(A + E)⊗e pseudo-Jahn–Teller model: fifth level of a sector

A level |s⟩ (σz = −1) and two degenerate levels |i⟩ (σz = +1) are mixed by two degenerate vibrations aᵢ. Their number of quanta, N = Σaᵢ†aᵢ, has no cut-off, and in units of one quantum
H = N + 0.5σz + 0.8Σᵢ(|s⟩⟨i| + |i⟩⟨s|)(aᵢ + aᵢ†).
Enclose the fifth-lowest eigenvalue E among the states that H connects to |s⟩ with no quanta.

Bounds are rounded outwards (lower ones down, upper ones up). Gaps come from the printed numbers.

Rotations and reflections leave one state for each N: (Σaᵢ†²)ʲ on the starting state for N = 2j, and Σaᵢ†|i⟩⟨s| on that for N = 2j+1. Raising an |s⟩ state gives Σaᵢaᵢ† = N + 2 as the squared norm, and lowering it gives N. In this chain d(n) = ⟨n|H|n⟩ and β(n) = ⟨n−1|H|n⟩², counting sites from 0.
d(2j) = 2j − 0.5, β(2j) = 0.64(2j).
d(2j+1) = (2j+1) + 0.5 = 2j + 1.5, β(2j+1) = 0.64(2j+2).
Thus d = −0.5, 1.5, 1.5, 3.5, 3.5, 5.5, 5.5, 7.5, … and β = 0, 1.28, 1.28, 2.56, 2.56, 3.84, 3.84, 5.12, ….

For any weight q > 0, a link can lower the energy by at most qψ(n)² + (β/q)ψ(n−1)², by a completed square. So H ≥ diag R, with R(n) = d(n) − q(n) − β(n+1)/q(n+1) and q(0) = 0. For the tail, q(2j) = 0.32(2j) and q(2j+1) = 0.4(2j+2) give
R(2j) = 2j − 0.5 − 0.32(2j) − 1.6 = 1.36j − 2.1,
R(2j+1) = 2j + 1.5 − 0.4(2j+2) − 2 = 1.2j − 1.3.
Beyond site 12, R(n) ≥ R(13) = 5.9 ≥ x = 3.205, so there the pivots of H − x, eliminated inwards by p(n) = d(n) − x − β(n+1)/p(n+1), are at least q(n). From q(13) = 5.6, rounding down:
p(12): 8.295 − 8.96/5.6 → 6.695
p(11): 8.295 − 7.68/6.695 → 7.147
p(10): 6.295 − 7.68/7.147 → 5.22
p(9): 6.295 − 6.4/5.22 → 5.068
p(8): 4.295 − 6.4/5.068 → 3.032
p(7): 4.295 − 5.12/3.032 → 2.606
p(6): 2.295 − 5.12/2.606 → 0.33
p(5): 2.295 − 3.84/0.33 → −9.342
p(4): 0.295 + 3.84/9.342 → 0.706
p(3): 0.295 − 2.56/0.706 → −3.332
p(2): −1.705 + 2.56/3.332 → −0.937
p(1): −1.705 + 1.28/0.937 → −0.339
p(0): −3.705 + 1.28/0.339 → 0.07
With four negative pivots, Sylvester's law of inertia allows at most four levels below x, so E ≥ 3.205.

Cutting the chain after site 12 can only raise each level (Ritz). At x = 3.207, rounding up:
p(12): 8.293 → 8.293
p(11): 8.293 − 7.68/8.293 → 7.367
p(10): 6.293 − 7.68/7.367 → 5.251
p(9): 6.293 − 6.4/5.251 → 5.075
p(8): 4.293 − 6.4/5.075 → 3.032
p(7): 4.293 − 5.12/3.032 → 2.605
p(6): 2.293 − 5.12/2.605 → 0.328
p(5): 2.293 − 3.84/0.328 → −9.414
p(4): 0.293 + 3.84/9.414 → 0.701
p(3): 0.293 − 2.56/0.701 → −3.358
p(2): −1.707 + 2.56/3.358 → −0.944
p(1): −1.707 + 1.28/0.944 → −0.351
p(0): −3.707 + 1.28/0.351 → −0.06
Five are negative, so E < 3.207.

Likewise, with more digits and enough sites to converge, for levels 1 to 6:
level | uncoupled | lower | upper
1 | −0.5 | −1.1401 | −1.1399
2 | 1.5 | 0.0863 | 0.0864
3 | 1.5 | 1.4280 | 1.4281
4 | 3.5 | 2.4530 | 2.4531
5 | 3.5 | 3.2059 | 3.2060
6 | 5.5 | 4.4928 | 4.4929
Levels 4 and 5 stay at least 0.752 apart.

Levels 4 to 6 have the mean spacing D ≈ 1.02. Each row is a separate certificate, whose pivots keep more digits than the worked ones.
last site kept | lower (pivots) | upper (chain cut there) | gap/D | time
4 | 1.10 (tail) | 5.49 | 4.3 | 3 ms
6 | 2.30 (tail) | 4.01 | 1.7 | 3 ms
8 | 3.16 | 3.31 | 0.15 | 3 ms
10 | 3.2022 | 3.2111 | 0.0087 | 4 ms
13 | 3.205945 | 3.205972 | 2.6e-5 | 4 ms
16 | 3.205960627 | 3.205960641 | 1.4e-8 | 4 ms
(tail): set by the least R further out.

The uncertified eigenvector's largest weights are 25% on site 6, 19% on site 7 and 16% on site 4, with ⟨N⟩ ≈ 5.03 and ⟨σz⟩ ≈ −0.315.